Binary alloy on the lattice of corner-sharing octahedra, with V₁ and W

The infinite lattice of corner-sharing octahedra consists of the integer points (x, y, z) with exactly one odd coordinate, with metric R² = x² + y² + z². Each site has an occupation n = 0 or 1, and H = Σ V nᵢnⱼ + Σ W nᵢnⱼnₖ, counting each pair once, with couplings labelled by symmetry class. A solute atom has n = 1, and a host atom n = 0. W acts on every image of the right triangle (−1,0,0), (1,0,0), (0,1,0) (4 per site).

class | R² | example | pairs per site
1 | 2 | (1,0,0) to (0,1,0) | 4

Bound the least energy per site E₀ at each concentration θ from 0 to 1, for (V₁, W) = (8, 1) and (5, −1).

With spatial averages θ = ⟨n⟩, P = ⟨nᵢnⱼ⟩ and T = ⟨nᵢnⱼnₖ⟩, the energy per site is E = 4V₁P₁ + 4WT. An inequality that holds in every state of a small cluster can be averaged over all the cluster's symmetry images. That makes it a linear constraint on these moments in any configuration, periodic or not. Below, a, b, c, … are the values on a cluster's sites, in order, and brackets give the classes of their pairs. Coexisting domains of two structures attain the chord between their points (θ, E). Kanamori's method proves a chord to be E₀ by writing E minus the chord as a sum of nonnegative terms.

For (8, 1), E = 32P₁ + 4T. A search of periodic cells suggests these structures, with moments (θ, P₁, T):
I: the pure host; (0, 0, 0); E = 0
II: solute atoms only where x ≡ 1 mod 2 (3-site cell, space group P4/mmm); (1/3, 0, 0); E = 0
III: solute atoms only at (1,0,0), (0,1,0), (1,0,2), with periods (2,2,0), (2,0,2), (0,2,2) (6-site cell, space group Fmmm); (1/2, 1/6, 1/12); E = 17/3
IV: host atoms only where x ≡ 1 mod 2 (3-site cell, space group P4/mmm); (2/3, 1/3, 1/3); E = 12
V: host atoms only at (0,0,1), with periods (2,2,0), (2,0,2), (0,2,2) (6-site cell, space group I4/mmm); (5/6, 2/3, 1/2); E = 70/3
VI: the pure solute; (1, 1, 1); E = 36

Chord I–II is exact, as E = 32P₁ + 4T ≥ 0.
On the equilateral triangle a (1,0,0), b (0,1,0), c (0,0,1) [all pairs in class 1], the integer N = a+b+c has ⟨N⟩ = 3θ and ⟨N²⟩ = 3θ + 6P₁, so (N−1)(N−2) ≥ 0 gives L₁ = 1 − 3θ + 3P₁ ≥ 0.
On the 5-site cluster a (0,−1,0), b (−1,0,0), c (1,0,0), d (0,1,0), e (0,0,1), add these lines, whose means follow the arrows:
  −(a + b + c + d) − 2e → −6θ
  ae + be + ce + de → 4P₁
  abc + abd + acd + bcd → 4T
Over 2⁵ states the least sum is −2, so L₂ = 1 − 3θ + 2P₁ + 2T ≥ 0.
Chord II–III is exact, as E − (34θ − 34/3) = (28/3)L₁ + 2L₂ ≥ 0.
On the sites of L₂, add:
  −2(a + b + c + d) − 3e → −11θ
  ab + ac + ae + bd + be + cd + ce + de → 8P₁
  ade + bce → 2T
Over 2⁵ states the least sum is −4, so L₃ = 4 − 11θ + 8P₁ + 2T ≥ 0.
Chord III–IV is exact, as E − (38θ − 40/3) = (16/3)L₁ + 2L₃ ≥ 0.
On (1,0,0), (0,1,0) [in class 1], L₄ = ⟨(1−a)(1−b)⟩ = 1 − 2θ + P₁ ≥ 0.
On the regular octahedron a (0,0,−1), b (0,−1,0), c (−1,0,0), d (1,0,0), e (0,1,0), f (0,0,1), add:
  −10(a + b + c + d + e + f) → −60θ
  2(ab + ac + ad + ae + bc + bd + bf + ce + cf + de + df + ef) → 24P₁
  abe + abf + acd + acf + adf + aef + bcd + bce + bde + bef + cde + cdf → 12T
Over 2⁶ states the least sum is −28, so L₅ = 7 − 15θ + 6P₁ + 3T ≥ 0.
Chord IV–V is exact, as E − (68θ − 100/3) = 24L₄ + (4/3)L₅ ≥ 0.
On (−1,0,0), (1,0,0), (0,1,0) [ac, bc in class 1; abc in T], L₆ = ⟨c(1−a)(1−b)⟩ = θ − 2P₁ + T ≥ 0.
Chord V–VI is exact, as E − (76θ − 40) = 40L₄ + 4L₆ ≥ 0.

The formation energies E − 36θ are −12 (II), −37/3 (III), −12 (IV) and −20/3 (V). A linear program at fixed θ also bounds E₀, starting from the range that the one-site moment leaves each term alone (Fréchet's inequalities). The table gives its bound at the θ of II, III, IV and V as larger clusters are admitted, and the worst gap there, relative to the 100/27 by which II beats a random arrangement with the same θ, which has E = 100/27.

θ | 1/3 | 1/2 | 2/3 | 5/6 | gap
each term alone (Fréchet) | 0 | 0 | 32/3 | 70/3 | 153%
plus L on ≤ 3 sites | 0 | 16/3 | 32/3 | 70/3 | 36%
plus L on ≤ 5 sites | 0 | 17/3 | 12 | 70/3 | 0
plus L on ≤ 6 sites | 0 | 17/3 | 12 | 70/3 | 0

For (5, −1), E = 20P₁ − 4T. The candidates are:
I: θ = 0, E = 0
II: θ = 1/3, E = 0
IV: θ = 2/3, E = 16/3
VI: θ = 1, E = 16

On the sites of L₆, ⟨ac(1−b) + bc(1−a)⟩ = 2P₁ − 2T, so L₇ = P₁ − T ≥ 0.
Chord I–II is exact, as E = 4L₇ + 16P₁ ≥ 0.
Chord II–IV is exact, as E − (16θ − 16/3) = (16/3)L₁ + 4L₇ ≥ 0.
Chord IV–VI is exact, as E − (32θ − 16) = 16L₄ + 4L₇ ≥ 0.
The formation energies E − 16θ are −16/3 (II) and −16/3 (IV). At θ = 2/3 the linear program's bound, with Fréchet's inequalities always kept, drops from 16/3 to 4 without L₇. No other single L matters there.

The searches whose results were kept took 0.7 s.